An electron around a charged core in a spherical shell with a Robin wall: local-energy bounds

In effective atomic units, H = −½∇² + 1/r acts in the 3D continuum region 2 < r < 4, with ψ = 0 at r = 2 and ∂ψ/∂r = −½ψ at r = 4. Bound E, the lowest level with ℓ = 0, from both sides. Levels are counted within that sector.

Bounds, including intermediate ones, are rounded outwards (lower ones down, upper ones up). Gaps and shortfalls come from the printed numbers.

Since 1/r ≥ 0.25, and the lowest level without it is at least 0.4216, E ≥ 0.6716.

Put r = 2 + 2x and write the radial function as f(x)/r. On 0 < x < 1,
  Hf = [−(1 + x)f″ + 4f]/(8 + 8x).
The boundary conditions are f(0) = 0 and f′(1) = −½f(1). If f > 0 inside, E lies between the extremes of the local energy e = Hf/f (Barta). For e to stay finite, f needs f″(0) = 0.

For f = a₀ + a₁x + a₂x² + a₃x³ that means a₀ = 0, a₂ = 0 and a₀ + 3a₁ + 5a₂ + 7a₃ = 0, so f = 7x − 3x³ = x(7 − 3x²). Then e = (23 + 9x − 6x²)/(28 + 28x − 12x² − 12x³), which is least near x = 0.56 and greatest at x = 0, so 0.691 ≤ E ≤ 23/28.

Degree 5 allows:
  f = x(32 − 10x² − 9x³ + 5x⁴) = 32x − 10x³ − 9x⁴ + 5x⁵,
  f′ = 32 − 30x² − 36x³ + 25x⁴,
  f″ = −60x − 108x² + 100x³,
  (8 + 8x)·Hf = 188x + 168x² − 32x³ − 136x⁴ + 20x⁵,
  e = (47 + 42x − 8x² − 34x³ + 5x⁴)/(64 + 64x − 20x² − 38x³ − 8x⁴ + 10x⁵).
Expand both polynomials in x^j(1 − x)^(5 − j):
j | numerator | denominator | ratio
0 | 47 | 64 | 0.7344
1 | 277 | 384 | 0.7214
2 | 630 | 876 | 0.7192
3 | 664 | 926 | 0.7171
4 | 316 | 432 | 0.7315
5 | 52 | 72 | 0.7222
The denominators are positive, so f has no other zero and e is a weighted mean of the ratios. Rows 3 and 0, rounded outwards, prove 0.7170 ≤ E ≤ 0.7344. Subdivision sharpens that to 0.7209 ≤ E ≤ 0.7344, with e least near x = 0.44.

Degree 9 does better:
  f = x(1249 − 372x² − 415x³ + 275x⁴ − 66x⁵ + 57x⁶ − 32x⁷ + 6x⁸) = 1249x − 372x³ − 415x⁴ + 275x⁵ − 66x⁶ + 57x⁷ − 32x⁸ + 6x⁹,
  f′ = 1249 − 1116x² − 1660x³ + 1375x⁴ − 396x⁵ + 399x⁶ − 256x⁷ + 54x⁸,
  f″ = −2232x − 4980x² + 5500x³ − 1980x⁴ + 2394x⁵ − 1792x⁶ + 432x⁷,
  (8 + 8x)·Hf = 7228x + 7212x² − 2008x³ − 5180x⁴ + 686x⁵ − 866x⁶ + 1588x⁷ − 560x⁸ + 24x⁹,
  e = (3614 + 3606x − 1004x² − 2590x³ + 343x⁴ − 433x⁵ + 794x⁶ − 280x⁷ + 12x⁸)/(4996 + 4996x − 1488x² − 3148x³ − 560x⁴ + 836x⁵ − 36x⁶ + 100x⁷ − 104x⁸ + 24x⁹).
Expand both polynomials in x^j(1 − x)^(9 − j):
j | numerator | denominator | ratio
0 | 3614 | 4996 | 0.723379
1 | 36132 | 49960 | 0.723219
2 | 157948 | 218336 | 0.723417
3 | 394926 | 545988 | 0.723324
4 | 621019 | 858576 | 0.723313
5 | 635076 | 877952 | 0.723361
6 | 421064 | 582108 | 0.723343
7 | 174072 | 240684 | 0.723239
8 | 40623 | 56160 | 0.723344
9 | 4062 | 5616 | 0.723291
Rows 1 and 2, rounded outwards, prove 0.723218 ≤ E ≤ 0.723418. Subdivision sharpens that to 0.723290 ≤ E ≤ 0.723379, with e least at x = 1.

The next level in the sector is Δ ≈ 2.51 higher. Polynomials fitted to flatten e about a numerical solution's energy, checked exactly, give:
degree | lower | upper | gap/Δ | seconds
5 | 0.7198 | 0.7262 | 0.0025 | 0.007
7 | 0.72317 | 0.72347 | 1.2e-4 | 0.009
9 | 0.7233115 | 0.7233211 | 3.8e-6 | 0.01
11 | 0.72331607 | 0.72331642 | 1.4e-7 | 0.02

At E ≈ 0.7233 the eigenfunction's series begins x − 0.298x³ − 0.333x⁴ + 0.227x⁵, and f/1249 begins x − 0.298x³ − 0.332x⁴ + 0.220x⁵. The printed f of degree 9 has ⟨r⟩ ≈ 3.377, against 3.377 for the eigenfunction (both uncertified). Its bounds are 3.5e-5 Δ apart, while its mean energy agrees with E to 1e-8 Δ. The comparison bound falls short of the best upper bound by 0.021 Δ (potential's minimum).

The sector's lowest level of H + g/r is concave in g, with slope ⟨1/r⟩. Local-energy bounds put it above 0.753411 at g = 0.1, above 0.693207 at g = −0.1 and below 0.723317 at g = 0. The two chords give 0.30094 ≤ ⟨1/r⟩ ≤ 0.30110.